10 repelling beads joined by 15 springs into a Möbius ladder with 5 rungs

Classical beads a to j move in three dimensions. Each of the springs ab, af, ah, bc, bj, cd, ch, de, dj, ef, ei, fg, gh, gi, ij has the energy r²/2, and each of the 45 pairs of beads adds −ln r, r being their distance. Springs can cross. Enclose the lowest energy E₀.

Bounds are rounded outwards (lower ones down, upper ones up), the best c down, and energies in other dimensions up. Unless stated otherwise, gaps come from the printed bounds.

For any w > 0, −ln r ≥ m(w) − wr²/2 with m = (1 + ln w)/2, and equality at w = 1/r². Giving each pair a weight w leaves Σ m(w) plus a quadratic form in the positions, with the matrix Ω = L − L(w), where L is the springs' graph Laplacian and L(w) that of the weights. So Ω ⪰ 0 proves E₀ ≥ Σ m(w).

Equal weights. The degrees are 3, 3, 3, 3, 3, 3, 3, 3, 3, 3, and det(λ − L) = λ(λ − 6)(λ² − 5λ + 5)²(λ² − 7λ + 11)². Its lowest nonzero root, 1.38197, must cover the eigenvalue 10w of L(w), so w = 0.1381 (rounded down) and E₀ ≥ −22.05.

Paths. There are 15, 20, 10 pairs at graph distances D = 1, 2, 3. Try w = c/D². By Cauchy–Schwarz a pair's r² is at most D times the sum of r² along a shortest path, so it loads each spring there by c/D, shared equally among such paths. The loads, divided by c, are
ab af bj cd ch de ef gh gi ij: 1 + 3/2 + (9/4)/3 = 3.25
ah bc dj ei fg: 1 + 2/2 + (3/2)/3 = 2.5
Loads up to 1 keep Ω ⪰ 0, so c ≈ 0.3077. The unrounded c gives m ≈ −0.0893, −0.7825, −1.1879 and E₀ ≥ −28.87. Testing Ω directly allows c = 0.4554, for −20.05.

Free weights. E is convex in the Gram matrix of the beads, so its minimum in 9 dimensions is easy to find, and its unrounded distances give the best w, here rounded down.
pairs | D | r | w | m | r in 3D
ab af bj cd ch de ef gh gi ij | 1 | 1.907 | 0.274 | −0.1473 | 1.83–2.14
ah bc dj ei fg | 1 | 1.313 | 0.579 | 0.2268 | 0.93–1.43
ac ag bd bh cj di eg ej fh fi | 2 | 2.243 | 0.198 | −0.3097 | 1.94–2.37
ae aj bf bi ce cg df dh gj hi | 2 | 3.112 | 0.103 | −0.6365 | 2.93–3.30
ad ai be bg cf ci dg eh fj hj | 3 | 3.197 | 0.0978 | −0.6624 | 2.96–3.39
Ω has the diagonal 1.075, 1.075, 1.075, 1.075, 1.075, 1.075, 1.075, 1.075, 1.075, 1.075, and exact elimination finds only the positive pivots 1.08, 0.585, 0.898, 0.527, 0.06, 0.007, 0.185, 0.004, 0.01. So E₀ ≥ −16.43. Weights of 14 digits (<0.01 s) give −16.38, and with the best of 150 descents in 3D,
−16.38 ≤ E₀ ≤ −15.84.

Relative to the spring energy, which the virial theorem fixes at 22.5, the gap is 28% with equal weights, 58% with paths, 19% with the best c and 2.4% with free weights. The relaxed optimum spans 4 dimensions (numerically), with Σx² = 12.6, 12.6, 2.16, 2.16 along its principal axes. The trial has Σx² = 13.0, 12.9, 3.61. Of the gap, from unrounded values, 36.7% is the quadratic form Ω, and the tangents lose 63.3%, led by the rows of ah (36.8%), ac (12.6%) and ab (6.0%). The best energies found in 1D (−3.63) and in 2D (−14.47) obey the same bound.